Building Bazley's bound for ¹Σg⁺, ³Σu⁺ and ¹Σu⁺ in two electrons on four charges 1/2 (line with spacings R, 2R and R, R = 3 bohr)

Two electrons move in the continuum around fixed point charges: X(1), X(2), X(3) and X(4) lie on a line in that order, with spacings R, 2R and R, where R = 3. In atomic units Ĥ = h₁ + h₂ + 1/r₁₂, with h = −∇²/2 − (1/2)/r_X(1) − (1/2)/r_X(2) − (1/2)/r_X(3) − (1/2)/r_X(4). Energies omit the Coulomb energy among the centres, 2·(1/4)/3 + (1/4)/6 + 2·(1/4)/9 + (1/4)/12 ≈ 0.285. The point group is D∞h, of whose rotations about the z axis only multiples of 45° are used to sort the states. In each of the sectors ¹Σg⁺ (totally symmetric), ³Σu⁺ (transforming like z) and ¹Σu⁺, the levels are E₀ ≤ E₁ ≤ …, with each multiplet counted once. Which configurations carry the lower bound on E₀?

Bounds are rounded outwards (lower ones down, upper ones up), and M's diagonal is rounded up with a margin. Gaps and percentages come from the printed numbers.

The states of h below −0.109 are counted by the eigenvalues above 1 of its Birman–Schwinger kernel. Expanding that in 1540 Sturmians, with a bound on the rest, shows that eigenvalue number 24 is at most 0.966, so there are only 23: 5×σg + 4×σu + 3×πu + 2×πg + δg + δu. Gaussian orbitals |i⟩ approximate those, and σg + πu + σu + πg more allow for correlation. Bounds on their residuals prove h ≥ Σ eᵢ|i⟩⟨i| − 0.109(1 − P), where P projects on all 29. These are the main ones used below, with their radius about the centre of charge, their mean inverse distance from each kind of centre (which shows where they sit) and their e:

orbital | √⟨r²⟩ | ⟨1/r_X(1)⟩ | ⟨1/r_X(2)⟩ | e
1σg | 4.54 | 0.26 | 0.35 | −0.4418
1σu | 5.07 | 0.29 | 0.34 | −0.4219
2σg | 5.65 | 0.27 | 0.24 | −0.2965
1πu | 5.86 | 0.15 | 0.20 | −0.2381
2σu | 6.7 | 0.25 | 0.27 | −0.2367
1πg | 7.1 | 0.16 | 0.18 | −0.1989
3σg | 7.8 | 0.13 | 0.18 | −0.1973
3σu | 9.2 | 0.16 | 0.13 | −0.1599
4σg | 11 | 0.13 | 0.13 | −0.1414
4σu | 13 | 0.11 | 0.12 | −0.1176
5σg | 13 | 0.10 | 0.12 | −0.1171

Without repulsion a configuration has its bare energy, the sum of its e. A state with an electron outside P is only known to lie above −0.4418 − 0.109 = −0.5508, a ceiling on every bound from these orbitals. Bazley's projection restores part of the repulsion: by Cauchy–Schwarz, 1/r₁₂ is at least the operator that is (Q r₁₂ Q)⁻¹ on a set Q of configurations and 0 elsewhere, so that replacement lowers every level. A bound is set either by an eigenvalue of the matrix inside Q or by something left outside. Q starts from the lowest configuration. Each later step adds the lowest one outside if that holds the bound down, and otherwise the one that gains most at that step. The first few give a certificate: with their bare energies D on a diagonal and a rounded matrix M ≥ Q r₁₂ Q, completing squares in D + M⁻¹ − x leaves as many negative ones as there are eigenvalues below x. That is done with the exact M⁻¹ and shown rounded, without terms under 0.0005, and rounding M and x can leave it a little below the table's row for the same configurations. The conclusions use each table's last row, and not these short certificates.

¹Σg⁺ has 6·7/2 (σg⊗σg) + 5·6/2 (σu⊗σu) + 4·5/2 (πu⊗πu) + 3·4/2 (πg⊗πg) + 1·2/2 (δg⊗δg) + 1·2/2 (δu⊗δu) = 54 configurations. From above, 256 correlated Gaussians give −0.7433, which leaves 0.1403 to recover from bare (1σg)².

added to Q | its bare energy | bound set by | E₀ ≥ | recovered
(1σg)² | −0.4418 − 0.4418 = −0.8836 | (1σu)² | −0.8438 | 28.4%
(1σu)² | −0.4219 − 0.4219 = −0.8438 | Q's matrix | −0.7453 | 98.6%
1σu 2σu | −0.4219 − 0.2367 = −0.6586 | Q's matrix | −0.7446 | 99.1%
1σg 2σg | −0.4418 − 0.2965 = −0.7383 | Q's matrix | −0.7444 | 99.2%
1σg 3σg | −0.4418 − 0.1973 = −0.6391 | Q's matrix | −0.7442 | 99.4%
(1πu)² | −0.2381 − 0.2381 = −0.4762 | Q's matrix | −0.7440 | 99.5%
1σg 5σg | −0.4418 − 0.1171 = −0.5589 | Q's matrix | −0.7440 | 99.5%
all 54 |  | Q's matrix | −0.7438 | 99.6%

For the first three, with x = −0.746:

rows of M | rows of M⁻¹, to four decimals | diagonal of D + M⁻¹ − x
5.70  −2.45  0.32 | 0.2112  0.0838  0.0050 | 0.0736
−2.45  6.25  −1.23 | 0.0838  0.1989  0.0309 | 0.1011
0.32  −1.23  7.06 | 0.0050  0.0309  0.1468 | 0.2342

The quadratic form is about 0.234(v₃ + 0.021v₁ + 0.132v₂)² + 0.0970(v₂ + 0.856v₁)² + 0.0023v₁². Outside Q nothing is below 1σg 2σg at −0.7383, so E₀ ≥ −0.746, against the table's −0.7446. Ignoring everything outside Q, (1σg)² alone, with its own ⟨r₁₂⟩, would give the false −0.8836 + 1/5.694 ≈ −0.708. Using only M's diagonal would give −0.738, which is 0.0053 above the upper bound.

³Σu⁺ has 6·5 (σg⊗σu) + 4·3 (πu⊗πg) + 1·1 (δg⊗δu) = 43 configurations. From above, 256 correlated Gaussians give −0.7426, which leaves 0.1211 to recover from bare 1σg 1σu.

added to Q | its bare energy | bound set by | E₀ ≥ | recovered
1σg 1σu | −0.4418 − 0.4219 = −0.8637 | Q's matrix | −0.7454 | 97.7%
1σu 2σg | −0.4219 − 0.2965 = −0.7184 | Q's matrix | −0.7442 | 98.7%
1σg 2σu | −0.4418 − 0.2367 = −0.6785 | Q's matrix | −0.7435 | 99.3%
1σu 3σg | −0.4219 − 0.1973 = −0.6192 | Q's matrix | −0.7434 | 99.3%
1πu 1πg | −0.2381 − 0.1989 = −0.4370 | Q's matrix | −0.7433 | 99.4%
1σu 4σg | −0.4219 − 0.1414 = −0.5633 | Q's matrix | −0.7432 | 99.5%
1σg 4σu | −0.4418 − 0.1176 = −0.5594 | Q's matrix | −0.7432 | 99.5%
all 43 |  | Q's matrix | −0.7430 | 99.7%

For the first three, with x = −0.745:

rows of M | rows of M⁻¹, to four decimals | diagonal of D + M⁻¹ − x
8.46  −1.93  1.21 | 0.1267  0.0292  −0.0131 | 0.0080
−1.93  7.49  −1.96 | 0.0292  0.1503  0.0354 | 0.1769
1.21  −1.96  7.33 | −0.0131  0.0354  0.1480 | 0.2145

The quadratic form is about 0.215(v₃ − 0.061v₁ + 0.165v₂)² + 0.171(v₂ + 0.183v₁)² + 0.0015v₁². Outside Q nothing is below 1σu 3σg at −0.6192, so E₀ ≥ −0.745, against the table's −0.7435.

¹Σu⁺ has 6·5 (σg⊗σu) + 4·3 (πu⊗πg) + 1·1 (δg⊗δu) = 43 configurations. From above, 256 correlated Gaussians give −0.6060, which leaves 0.2577 to recover from bare 1σg 1σu.

added to Q | its bare energy | bound set by | E₀ ≥ | recovered
1σg 1σu | −0.4418 − 0.4219 = −0.8637 | 1σu 2σg | −0.7184 | 56.4%
1σu 2σg | −0.4219 − 0.2965 = −0.7184 | 1σg 2σu | −0.6785 | 71.9%
1σg 2σu | −0.4418 − 0.2367 = −0.6785 | 1σu 3σg | −0.6192 | 94.9%
1σu 3σg | −0.4219 − 0.1973 = −0.6192 | Q's matrix | −0.6098 | 98.5%
1πu 1πg | −0.2381 − 0.1989 = −0.4370 | Q's matrix | −0.6092 | 98.8%
2σg 2σu | −0.2965 − 0.2367 = −0.5332 | Q's matrix | −0.6090 | 98.8%
1σu 4σg | −0.4219 − 0.1414 = −0.5633 | Q's matrix | −0.6089 | 98.9%
all 43 |  | Q's matrix | −0.6079 | 99.3%

For the first five, with x = −0.61:

rows of M | rows of M⁻¹, to four decimals | diagonal of D + M⁻¹ − x
3.56  −0.61  0.76  0.65  −0.48 | 0.2972  0.0191  −0.0288  −0.0250  0.0171 | 0.0435
−0.61  5.94  −2.54  0.28  0.11 | 0.0191  0.2006  0.0708  0.0004  −0.0010 | 0.0922
0.76  −2.54  7.00  −1.03  −0.08 | −0.0288  0.0708  0.1747  0.0208  0.0010 | 0.1062
0.65  0.28  −1.03  8.65  −0.72 | −0.0250  0.0004  0.0208  0.1209  0.0109 | 0.1117
−0.48  0.11  −0.08  −0.72  7.02 | 0.0171  −0.0010  0.0010  0.0109  0.1448 | 0.3178

The quadratic form is about 0.318(v₅ + 0.054v₁ − 0.003v₂ + 0.003v₃ + 0.034v₄)² + 0.111(v₄ − 0.230v₁ + 0.004v₂ + 0.186v₃)² + 0.102(v₃ − 0.236v₁ + 0.690v₂)² + 0.0434(v₂ + 0.827v₁)² + 0.0013v₁². Outside Q nothing is below 1σg 3σu at −0.6017, so E₀ ≥ −0.61, against the table's −0.6092. Ignoring everything outside Q, 1σg 1σu alone, with its own ⟨r₁₂⟩, would give the false −0.8637 + 1/3.551 ≈ −0.582. Using only M's diagonal would give −0.602, which is 0.0040 above the upper bound.

Taking out of the full Q every configuration with an orbital of one symmetry lowers the bounds by:

orbitals | ¹Σg⁺ | ³Σu⁺ | ¹Σu⁺
σg | 0.1398 (to bare (1σg)²) | 0.1207 (to bare 1σg 1σu) | 0.2558 (to bare 1σg 1σu)
σu | 0.1000 (to bare (1σu)²) | 0.1207 (to bare 1σg 1σu) | 0.2558 (to bare 1σg 1σu)
πu | 0.0002 | 0.0002 | 0.0014
πg | under 0.0001 | 0.0002 | 0.0014
δg | under 0.0001 | under 0.0001 | under 0.0001
δu | under 0.0001 | under 0.0001 | under 0.0001

The full bounds took 29 s. In the vector that attains each (uncertified), the slack comes from the projected repulsion and from replacing h by e. Those two parts reach from the unrounded bound up to that vector's own true energy, and so need not add up to the gap to the Gaussians' upper bound. That gap is also given relative to the ionization energy (the ion's ground energy, from a separate trial function, less this level's upper bound: −0.442 + 0.743 = 0.301 for ¹Σg⁺, −0.442 + 0.742 = 0.300 for ³Σu⁺, −0.442 + 0.606 = 0.164 for ¹Σu⁺).

sector | leading weights | true − projected repulsion | ⟨h₁ + h₂⟩ − bare | gap
¹Σg⁺ | (1σg)² 0.534, (1σu)² 0.414, 1σg 2σg 0.044 | 0.1158 − 0.1154 = 0.0004 | 0.0001 | 0.0005 (0.17%)
³Σu⁺ | 1σg 1σu 0.955, 1σu 2σg 0.034, 1σg 2σu 0.0087 | 0.1142 − 0.1138 = 0.0004 | 0.0001 | 0.0004 (0.13%)
¹Σu⁺ | 1σg 1σu 0.384, 1σu 2σg 0.309, 1σg 2σu 0.292 | 0.1561 − 0.1524 = 0.0037 | 0.0002 | 0.0019 (1.2%)